Sturm sequences for twelve atoms in a Kerr cavity with eight excitations

A boson a and a spin 6 have H = Ua†²a² + δa†a + g(a†S⁻ + aS⁺), with a†a + Sᶻ = 2. Enclose the two lowest levels E₀ and E₁ for
  (a) U = 3, δ = −6, g = 1
  (b) U = 2, δ = 8, g = 1
  (c) U = −2, δ = 4, g = 3
  (d) U = 2, δ = 4, g = 1

Bounds are rounded outwards (lower ones down, upper ones up), and square roots are rounded up. Percentages come from the rounded numbers as printed, and are rounded up.

(a) In the states with k photons, for k = 0 to 8, H is tridiagonal, and the squared element from k to k + 1 is cₖ = g²(k + 1)(8 − k)(k + 5). The diagonal is d = (0, −6, −6, 0, 12, 30, 54, 84, 120), and c = (40, 84, 126, 160, 180, 180, 154, 96). With √c ≤ (6.4, 9.2, 11.3, 12.7, 13.5, 13.5, 12.5, 9.8), Gershgorin gives E₀ ≥ −26.5. Gaussian elimination writes H − E as a sum of squares, weighted by the pivots q₀ = d₀ − E and qₖ₊₁ = dₖ₊₁ − E − cₖ/qₖ. By Sylvester's law of inertia, as many are negative as there are levels below E. They are exact fractions, shown rounded:
E | pivots (rounded) | levels below E
−20.8 | 20.80, 12.88, 8.28, 5.58, 4.11, 6.99, 49.04, 101.66, 139.86 | 0
−20.7 | 20.70, 12.77, 8.12, 5.18, 1.84, −47.22, 78.51, 102.74, 139.77 | 1
−9.9 | 9.90, −0.14, 602.17, 9.69, 5.39, 6.50, 36.21, 89.65, 128.83 | 1
−9.8 | 9.80, −0.28, 302.06, 9.38, 4.75, 1.89, −31.62, 98.67, 128.83 | 2
So −20.8 < E₀ < −20.7 and −9.9 < E₁ < −9.8. E₁ − E₀ is 10.9 to within 1.0%.

(b) The diagonal is d = (0, 8, 20, 36, 56, 80, 108, 140, 176), and c = (40, 84, 126, 160, 180, 180, 154, 96). With √c ≤ (6.4, 9.2, 11.3, 12.7, 13.5, 13.5, 12.5, 9.8), Gershgorin gives E₀ ≥ −7.6.
E | pivots (rounded) | levels below E
−4.7 | 4.70, 4.19, 4.65, 13.60, 48.93, 81.02, 110.48, 143.31, 180.03 | 0
−4.6 | 4.60, 3.90, 3.09, −0.24, 738.97, 84.36, 110.47, 143.21, 179.93 | 1
5.8 | −5.80, 9.10, 4.97, 4.83, 17.05, 63.64, 99.37, 132.65, 169.48 | 1
5.9 | −5.90, 8.88, 4.64, 2.95, −4.21, 116.82, 100.56, 132.57, 169.38 | 2
So −4.7 < E₀ < −4.6 and 5.8 < E₁ < 5.9. E₁ − E₀ is 10.5 to within 1.0%.

(c) The diagonal is d = (0, 4, 4, 0, −8, −20, −36, −56, −80), and c = (360, 756, 1134, 1440, 1620, 1620, 1386, 864). With √c ≤ (19, 27.5, 33.7, 38, 40.3, 40.3, 37.3, 29.4), Gershgorin gives E₀ ≥ −122.7.
E | pivots (rounded) | levels below E
−111 | 111.00, 111.76, 108.24, 100.52, 88.67, 72.73, 52.73, 28.71, 0.91 | 0
−110 | 110.00, 110.73, 107.17, 99.42, 87.52, 71.49, 51.34, 27.00, −2.00 | 1
−83 | 83.00, 82.66, 77.85, 68.43, 53.96, 32.98, −2.13, 679.01, 1.73 | 1
−82 | 82.00, 81.61, 76.74, 67.22, 52.58, 31.19, −5.94, 259.27, −1.33 | 2
So −111 < E₀ < −110 and −83 < E₁ < −82. E₁ − E₀ is 28 to within 3.6%.

(d) The diagonal is d = (0, 4, 12, 24, 40, 60, 84, 112, 144), and c = (40, 84, 126, 160, 180, 180, 154, 96). With √c ≤ (6.4, 9.2, 11.3, 12.7, 13.5, 13.5, 12.5, 9.8), Gershgorin gives E₀ ≥ −11.6.
E | pivots (rounded) | levels below E
−7.3 | 7.30, 5.82, 4.87, 5.42, 17.77, 57.17, 88.15, 117.55, 150.48 | 0
−7.2 | 7.20, 5.64, 4.32, 2.02, −31.99, 72.83, 88.73, 117.46, 150.38 | 1
1.6 | −1.60, 27.40, 7.33, 5.22, 7.75, 35.18, 77.28, 108.41, 141.51 | 1
1.7 | −1.70, 25.83, 7.05, 4.42, 2.12, −26.61, 89.06, 108.57, 141.42 | 2
So −7.3 < E₀ < −7.2 and 1.6 < E₁ < 1.7. E₁ − E₀ is 8.9 to within 1.2%.